# Second-order perturbation theory made rigorous with dressed annihilators: one C–H σ bond and two lone pairs of chloroform

Chloroform (CHCl₃, SMILES ClC(Cl)Cl, with its heavy atoms numbered from the left). Bond lengths in Å: C–H 1.09. We keep 6 electrons in 4 localized RHF/6-31G orbitals, and freeze the other 52. Filled in the mean field: 1 = σ(C–H), 2 = p(Cl3), 3 = p(Cl4). Empty: 4 = σ*(C–H).

H = Σ h_pq E_pq + ½ Σ (pq|rs) (E_pq E_rs − δ_qr E_ps), where E_pq = a†_p↑ a_q↑ + a†_p↓ a_q↓. It is defined by these rounded integrals, in units of 10 millihartree, with h_pq = h_qp and (pq|rs) = (qp|rs) = (rs|pq). Any others are zero.
h11 = −250, h22 = −187, h33 = −187, h44 = −155, h12 = 4, h13 = 4, h14 = −11, h23 = −1, h24 = 2, h34 = 2
(11|11) = 71, (11|22) = 24, (11|33) = 24, (11|44) = 64, (22|22) = 53, (22|33) = 18, (22|44) = 24, (33|33) = 53, (33|44) = 24, (44|44) = 63
(14|14) = 16
(11|12) = 1, (11|13) = 1, (11|14) = 2, (11|24) = −2, (11|34) = −2, (22|12) = −1, (22|14) = 2, (22|24) = 2, (33|13) = −1, (33|14) = 2, (33|34) = 2, (44|12) = 1, (44|13) = 1, (44|14) = −2, (44|24) = −2, (44|34) = −2
(12|14) = −1, (13|14) = −1, (14|24) = 1, (14|34) = 1

Proved bounds are rounded outwards, and the gaps between them come from the printed numbers. Means, estimates and other approximate numbers below are rounded one at a time, so a list of them can miss its exact total in the last digit, and one that shows as zero may just be small.

The aim is to bound the lowest energy E of 6 electrons from below. The plan, which follows Hastings, is to square operators that annihilate the ground state to first order in the repulsion. Write E12 for E_pq with p = 1 and q = 2, n1 = E11, T12 = E12 + E21, a1 = a_1↑ and |A|² = A†A.

## Normal order about the mean field

The mean-field determinant Φ = |2220⟩ has the energy −807, which is worked out below. Let i and j run over its filled orbitals and a and b over its empty ones, and count holes and excited electrons by x1 = 2 − n1, x2 = 2 − n2, x3 = 2 − n3 and x4 = n4. Then
H = −807 + F + V + V† + W,
where V = ½ Σ (ia|jb) E_ai E_bj excites two electrons:
V = 8 E41² + E41E42 + E41E43
W is the rest of the repulsion, written with operators X_pq (p ≤ q) that give zero on Φ: the de-excitations E_ia, the T_ij and T_ab, and δn_p, which is n_p less its value in Φ. It is Σ (pq|rs) X_pq† X_rs, with a factor ½ on each term in which neither X is a de-excitation. That leaves a one-electron operator F. It is the Fock operator, measured from Φ,
83 x1 + 50 x2 + 50 x3 + 53 x4 + 4 T12 + 4 T13 − T14 − T23 + T24 + T34
less the self-repulsion that W gives to a single hole or excited electron, which is ½ Σ_k (ik|kj) or ½ Σ_c (ac|cb), summed over the orbitals on its own side:
F = 47.5 x1 + 23.5 x2 + 23.5 x3 + 21.5 x4 + 4 T12 + 4 T13 − T14 − T23 + T24 + T34

## A trial state

H is small enough to diagonalize numerically, so we use the ground state and its energy to choose a short trial state, allowing up to seven configurations and 26 determinants in all. For an upper bound, mix these configurations, where |↑↓22⟩ means a†_1↑ a†_2↓ a†_3↑ a†_3↓ a†_4↑ a†_4↓ acting on the vacuum, and so on:
φ1 = |2220⟩
φ2 = |0222⟩
φ3 = |↑2↓2⟩ − |↓2↑2⟩ + |↑↓22⟩ − |↓↑22⟩
The determinant |2220⟩ has the energy −2·250 − 2·187 − 2·187 + 71 + 53 + 53 + 4·24 + 4·24 + 4·18 = −807. By the Slater–Condon rules, the lower triangle of ⟨φi|H + 807|φj⟩ is
φ1: 0
φ2: 16, 182
φ3: −4, 16, 668
Take ψ = 100 φ1 − 9 φ2 + φ3. Then ⟨ψ|H + 807|ψ⟩ = −14478 and ⟨ψ|ψ⟩ = 10085, so E ≤ −807 − 14478/10085 ≤ −808.43.

For comparison, second-order perturbation theory lowers the energy by Σ (ia|jb)(2 (ia|jb) − (ib|ja))/(ε_a + ε_b − ε_i − ε_j). With the diagonal of the Fock matrix as ε, and one term for each set of orbitals, that is 256/272 + 2/239 + 2/239 ≈ 0.96. It is an estimate, and not a bound in either direction.

## Dropping the rest of the repulsion

W gives zero on Φ, so dropping it costs nothing at first order. But it has to be nonnegative, and the factor ½, or the rounding of the integrals, can spoil that. Here δn2² has the coefficient 26.5, |E24|² has 0 and each of their cross terms 2, whose square is more than the product. Add a little of some |X|², and pay for that out of F, using |E_ia|² ≤ x_i + x_a, δn_p² ≤ 2 x_p, and T_pq² ≤ 2 x_p + 2 x_q for two filled or two empty orbitals. Where W has some to spare, it can give to F instead, because an integer q has q² ≥ ±q. We tune these amounts numerically for the best bound, together with the weights of the squares in the next section.

Since the δn add up to zero, δn4 can be eliminated, and an exact Cholesky factorization of the coefficients then shows that
W + 0.5 T12² + 0.5 T13² + 1.1|E24|² + 1.1|E34|² − 1.3 δn4² ≥ 0.
The terms after W are at most 2 x1 + 2.1 x2 + 2.1 x3 + 0.9 x4, which comes out of F.

## Dressing the annihilators

To first order the ground state is (1 − ½ Σ t_iajb E_ai E_bj) Φ, for some amplitudes t. To that order it is annihilated by a_a + θ_a and by a_i† + θ_i, where
θ_a = Σ t_iajb a_i E_bj (summed over i, j, b) and θ_i = −Σ t_iajb a_a† E_bj (summed over a, j, b).
Square each of these with a weight w_p, and add its partner w_p |θ_p†|², and the same for spin down. The squares contain w_p x_p, which comes out of F. Their cross terms add up to exactly V + V† if
t_iajb = (ia|jb)/(w_i + w_a + w_j + w_b).
What remains is the anticommutator w_p (θ†θ + θθ†), in which the partner has cancelled the terms with six fermion operators. To bound it, expand θ = Σ c_m m, where each m is a different product of three operators that create holes or excited electrons. Each m†m + mm† is at most 1. If m and m′ have no factor in common, m† anticommutes with m′. If they share one or two factors, their cross terms are at most ½ |c c′| or |c c′| times the number of holes and excited electrons in the spin orbitals that they don't share.

The constants add up to the second-order formula with w_a in place of ε_a and −w_i in place of ε_i, so the weights should be as large as F allows. Its coefficients of x, after paying for W, are (45.5, 21.4, 21.4, 20.6). There are as many holes as excited electrons, so a chemical potential can move any amount from one side to the other. Only the sums w_i + w_a matter, and the tightest limit is about w2 + w4 ≤ 42. It can be worth exceeding a limit, but then the leftover one-electron operator goes negative, and that is paid for below. To avoid that, some must also be kept back for the cross terms, and a term b T_pq between two filled or two empty orbitals needs the amounts kept back from them to have a product of about b² or more. We alternate between tuning and adjusting what is kept back for the cross terms, and stop after three adjustments. Tuning the weights numerically, together with the changes to W, gives
w1 = 51, w2 = 8.4, w3 = 8.4, w4 = 8.4
The second-order formula then gives 256/118.8 + 2/76.2 + 2/76.2 ≈ 2.21.
With Σ for the sum over the two spins, and rounding up,
θ1 = −(16/118.8) a4†E41 − (1/76.2) a4†E42 − (1/76.2) a4†E43
51 Σ (θ1†θ1 + θ1θ1†) ≤ 1.89 + 0.19 x1 + 0.1 x2 + 0.1 x3
θ2 = −(1/76.2) a4†E41
8.4 Σ (θ2†θ2 + θ2θ2†) ≤ 0.01
θ3 = −(1/76.2) a4†E41
8.4 Σ (θ3†θ3 + θ3θ3†) ≤ 0.01
θ4 = (16/118.8) a1E41 + (1/76.2) a1E42 + (1/76.2) a1E43 + (1/76.2) a2E41 + (1/76.2) a3E41
8.4 Σ (θ4†θ4 + θ4θ4†) ≤ 0.32 + 0.07 x1 + 0.04 x2 + 0.04 x3

Subtracting all this leaves the one-electron operator
−5.76 x1 + 12.86 x2 + 12.86 x3 + 12.2 x4 + 4 T12 + 4 T13 − T14 − T23 + T24 + T34
It is zero in Φ. Filling the lowest eigenvectors of its matrix, with their eigenvalues bounded in exact arithmetic, shows that it is never below −0.34. Hence
E ≥ −807 − 1.89 − 0.01 − 0.01 − 0.32 − 0.34 = −809.57

The lower bound is at most 1.14 below the upper bound. Evaluating each nonnegative part in ψ shows where that slack lies.

| part | slack |
| --- | --- |
| the squares of the dressed operators | 0.24 |
| their partners | 0.02 |
| the bounds on the anticommutators | 0.03 |
| the dropped W, and the bounds on the terms added to it | 0.42 |
| the leftover one-electron operator | 0.43 |

We also tried keeping part of |E14|² back from W and dressing it too, but that raised the bound by only about 0.1, so we stay with the simpler proof. For such a try we roughly estimate each de-excitation's gain, and take up to four, in the order of their orbitals, from those whose estimates are over 8% of the largest.

## Result

So −809.57 ≤ E ≤ −808.43 is proved for this Hamiltonian. The window is 1.14 wide (about 11 millihartree), against the 1.43 by which the upper bound lies below the mean-field determinant. Diagonalizing in floating point gives E ≈ −808.49, which isn't part of the proof.

# The same method for one C–H σ bond and two lone pairs of chloroform with its C–H bond stretched to 1.45 Å

Chloroform (CHCl₃, SMILES ClC(Cl)Cl, with its heavy atoms numbered from the left), with its C–H bond stretched from 1.09 to 1.45 Å. We keep 6 electrons in 4 localized RHF/6-31G orbitals, and freeze the other 52. Filled in the mean field: 1 = σ(C–H), 2 = p(Cl3), 3 = p(Cl4). Empty: 4 = σ*(C–H).

H = Σ h_pq E_pq + ½ Σ (pq|rs) (E_pq E_rs − δ_qr E_ps), where E_pq = a†_p↑ a_q↑ + a†_p↓ a_q↓. It is defined by these rounded integrals, in units of 10 millihartree, with h_pq = h_qp and (pq|rs) = (qp|rs) = (rs|pq). Any others are zero.
h11 = −221, h22 = −185, h33 = −185, h44 = −163, h12 = 6, h13 = 6, h14 = −15, h23 = −1, h24 = 2, h34 = 2
(11|11) = 60, (11|22) = 23, (11|33) = 23, (11|44) = 56, (22|22) = 53, (22|33) = 18, (22|44) = 23, (33|33) = 53, (33|44) = 23, (44|44) = 57
(14|14) = 16, (24|24) = 1, (34|34) = 1
(11|14) = 3, (11|24) = −2, (11|34) = −2, (22|12) = −1, (22|14) = 3, (22|24) = 3, (33|13) = −1, (33|14) = 3, (33|34) = 3, (44|12) = 1, (44|13) = 1, (44|14) = −2, (44|24) = −3, (44|34) = −3
(12|14) = −1, (13|14) = −1, (14|24) = 1, (14|34) = 1

The aim is to bound the lowest energy E of 6 electrons from below.

## Normal order about the mean field

The mean-field determinant Φ = |2220⟩ has the energy −760, which is worked out below. Let i and j run over its filled orbitals and a and b over its empty ones, and count holes and excited electrons by x1 = 2 − n1, x2 = 2 − n2, x3 = 2 − n3 and x4 = n4. Then
H = −760 + F + V + V† + W,
where V = ½ Σ (ia|jb) E_ai E_bj excites two electrons:
V = 8 E41² + E41E42 + E41E43 + 0.5 E42² + 0.5 E43²
W is the rest of the repulsion, written with operators X_pq (p ≤ q) that give zero on Φ: the de-excitations E_ia, the T_ij and T_ab, and δn_p, which is n_p less its value in Φ. That leaves a one-electron operator F. It is the Fock operator, measured from Φ,
69 x1 + 50 x2 + 50 x3 + 23 x4 + 5 T12 + 5 T13 − T23 + 2 T24 + 2 T34
less the self-repulsion that W gives to a single hole or excited electron, which is ½ Σ_k (ik|kj) or ½ Σ_c (ac|cb), summed over the orbitals on its own side:
F = 39 x1 + 23.5 x2 + 23.5 x3 − 5.5 x4 + 4.5 T12 + 4.5 T13 − T23 + 2 T24 + 2 T34

## A trial state

H is small enough to diagonalize numerically, so we use the ground state and its energy to choose a short trial state, allowing up to seven configurations and 26 determinants in all. For an upper bound, mix these configurations, where |2↑2↓⟩ means a†_1↑ a†_1↓ a†_2↑ a†_3↑ a†_3↓ a†_4↓ acting on the vacuum, and so on:
φ1 = |2220⟩
φ2 = |0222⟩
φ3 = |22↑↓⟩ − |22↓↑⟩ + |2↑2↓⟩ − |2↓2↑⟩
φ4 = |↑2↓2⟩ − |↓2↑2⟩ + |↑↓22⟩ − |↓↑22⟩
φ5 = |2202⟩ + |2022⟩
The determinant |2220⟩ has the energy −2·221 − 2·185 − 2·185 + 60 + 53 + 53 + 4·23 + 4·23 + 4·18 = −760. By the Slater–Condon rules, the lower triangle of ⟨φi|H + 760|φj⟩ is
φ1: 0
φ2: 16, 109
φ3: 8, 4, 212
φ4: −4, 24, 20, 420
φ5: 2, 0, −16, 28, 332
Take ψ = 100 φ1 − 15 φ2 − 4 φ3 + 2 φ4 − φ5. Then ⟨ψ|H + 760|ψ⟩ = −27991 and ⟨ψ|ψ⟩ = 10307, so E ≤ −760 − 27991/10307 ≤ −762.71.

For comparison, second-order perturbation theory lowers the energy by Σ (ia|jb)(2 (ia|jb) − (ib|ja))/(ε_a + ε_b − ε_i − ε_j). With the diagonal of the Fock matrix as ε, and one term for each set of orbitals, that is 256/184 + 2/165 + 2/165 + 1/146 + 1/146 ≈ 1.43.

## Dropping the rest of the repulsion

W gives zero on Φ, so dropping it costs nothing at first order. But it has to be nonnegative, and the factor ½, or the rounding of the integrals, can spoil that. Here T12² has the coefficient 0, |E14|² has 16 and each of their cross terms −1, whose square is more than the product. Add a little of some |X|², and pay for that out of F, using |E_ia|² ≤ x_i + x_a, δn_p² ≤ 2 x_p, and T_pq² ≤ 2 x_p + 2 x_q for two filled or two empty orbitals. Where W has some to spare, it can give to F instead, because an integer q has q² ≥ ±q.

Since the δn add up to zero, δn4 can be eliminated, and an exact Cholesky factorization of the coefficients then shows that
W + 1.7 δn4² + 0.6 T12² + 0.6 T13² + 2.2|E24|² + 2.2|E34|² − 0.7 δn1² − 14 δn2² − 14 δn3² ≥ 0.
The terms after W are at most 1.7 x1 − 10.6 x2 − 10.6 x3 + 7.8 x4, which comes out of F.

## Dressing the annihilators

The constants add up to the second-order formula with w_a in place of ε_a and −w_i in place of ε_i, so the weights should be as large as F allows. Its coefficients of x, after paying for W, are (37.3, 34.1, 34.1, −13.3). Only the sums w_i + w_a matter, and the tightest limit is about w2 + w4 ≤ 20.8. It can be worth exceeding a limit, but then the leftover one-electron operator goes negative, and that is paid for below. Tuning the weights numerically, together with the changes to W, gives
w1 = 18, w2 = 1.3, w3 = 1.3, w4 = 1.3
The second-order formula then gives 256/38.6 + 2/21.9 + 2/21.9 + 1/5.2 + 1/5.2 ≈ 7.20.
With Σ for the sum over the two spins, and rounding up,
θ1 = −(16/38.6) a4†E41 − (1/21.9) a4†E42 − (1/21.9) a4†E43
18 Σ (θ1†θ1 + θ1θ1†) ≤ 6.34 + 0.69 x1 + 0.38 x2 + 0.38 x3
θ2 = −(1/21.9) a4†E41 − (1/5.2) a4†E42
1.3 Σ (θ2†θ2 + θ2θ2†) ≤ 0.11 + 0.02 x1 + 0.02 x2
θ3 = −(1/21.9) a4†E41 − (1/5.2) a4†E43
1.3 Σ (θ3†θ3 + θ3θ3†) ≤ 0.11 + 0.02 x1 + 0.02 x3
θ4 = (16/38.6) a1E41 + (1/21.9) a1E42 + (1/21.9) a1E43 + (1/21.9) a2E41 + (1/5.2) a2E42 + (1/21.9) a3E41 + (1/5.2) a3E43
1.3 Σ (θ4†θ4 + θ4θ4†) ≤ 0.67 + 0.39 x1 + 0.27 x2 + 0.27 x3

Subtracting all this leaves the one-electron operator
18.18 x1 + 32.13 x2 + 32.13 x3 − 14.6 x4 + 4.5 T12 + 4.5 T13 − T23 + 2 T24 + 2 T34
It is zero in Φ. Filling the lowest eigenvectors of its matrix, with their eigenvalues bounded in exact arithmetic, shows that it is never below −1.59. Hence
E ≥ −760 − 6.34 − 0.11 − 0.11 − 0.67 − 1.59 = −768.82

The lower bound is at most 6.11 below the upper bound.

| part | slack |
| --- | --- |
| the squares of the dressed operators | 3.03 |
| their partners | 0.16 |
| the bounds on the anticommutators | 0.14 |
| the dropped W, and the bounds on the terms added to it | 1.60 |
| the leftover one-electron operator | 1.18 |

## Dressing the de-excitations too

The squares would vanish on the ground state, to first order, if their amplitudes were right. But moving the pair from 1 to 4 has t ≈ 0.41, against 0.15 in ψ, because its denominator is too small. The dropped W contains (ia|ia) |E_ia|², which repels the state in which both electrons have moved from i to a. So keep a part k |E_ia|² back from W, and dress it as well. Between the occupations (2, 0) and (0, 2) of i and a, |E_ia|² + t (E_ai² + E_ia²) + 2t² is at least the square 2 (t, 1)ᵀ(t, 1), and elsewhere it is nonnegative. That adds 2k to the denominator D = 2 w_i + 2 w_a of this one amplitude. If all of K = (ia|ia) could be kept, the gain would be K²/D − K²/(D + 2K).

| i → a | K | D | estimated gain |
| --- | --- | --- | --- |
| 1 → 4 | 16 | 38.6 | 3.01 |
| 2 → 4 | 1 | 5.2 | 0.05 |
| 3 → 4 | 1 | 5.2 | 0.05 |

But the more is kept, the more it costs to keep the rest of W nonnegative. In this step we consider only the de-excitations whose estimated gains are over 8% of the largest, and at most the first four of those. Try it for 1 → 4. Tuning everything again gives k = 9.4 for 1 → 4.

Since the δn add up to zero, δn4 can be eliminated, and an exact Cholesky factorization of the coefficients then shows that
W − 9.4|E14|² + 2.3 δn4² + 0.5 T12² + 0.5 T13² + 2|E24|² + 2|E34|² − 13 δn2² − 13 δn3² − 0.9(δn1 + δn4)² ≥ 0.
Use (δn1 + δn4)² ≥ −x1 + x4. Apart from those kept back, the terms after W are at most 2.9 x1 − 10 x2 − 10 x3 + 7.7 x4, which comes out of F.

The weights from the same tuning are
w1 = 16, w2 = 1.5, w3 = 1.5, w4 = 1.5
for which the second-order formula gives 256/53.8 + 2/20.5 + 2/20.5 + 1/6 + 1/6 ≈ 5.29.
With the new denominators in the θ,
16 Σ (θ1†θ1 + θ1θ1†) ≤ 2.99 + 0.47 x1 + 0.28 x2 + 0.28 x3
1.5 Σ (θ2†θ2 + θ2θ2†) ≤ 0.1 + 0.02 x1 + 0.02 x2
1.5 Σ (θ3†θ3 + θ3θ3†) ≤ 0.1 + 0.02 x1 + 0.02 x3
1.5 Σ (θ4†θ4 + θ4θ4†) ≤ 0.47 + 0.33 x1 + 0.24 x2 + 0.24 x3
9.4 (|E14|² + (16/53.8)(E41² + E14²)) ≥ −1.67

Subtracting all this leaves the one-electron operator
19.26 x1 + 31.46 x2 + 31.46 x3 − 14.7 x4 + 4.5 T12 + 4.5 T13 − T23 + 2 T24 + 2 T34
It is zero in Φ. Filling the lowest eigenvectors of its matrix, with their eigenvalues bounded in exact arithmetic, shows that it is never below −1.48. Hence
E ≥ −760 − 2.99 − 0.1 − 0.1 − 0.47 − 1.67 − 1.48 = −766.81

The lower bound is at most 4.10 below the upper bound.

| part | slack |
| --- | --- |
| the squares of the dressed operators | 1.11 |
| their partners | 0.08 |
| the bounds on the anticommutators | 0.11 |
| the dressed E14 | 0.47 |
| the dropped W, and the bounds on the terms added to it | 1.23 |
| the leftover one-electron operator | 1.10 |

## Result

So −766.81 ≤ E ≤ −762.71 is proved for this Hamiltonian. The window is 4.10 wide (about 41 millihartree), against the 2.71 by which the upper bound lies below the mean-field determinant. Diagonalizing in floating point gives E ≈ −762.75, which isn't part of the proof.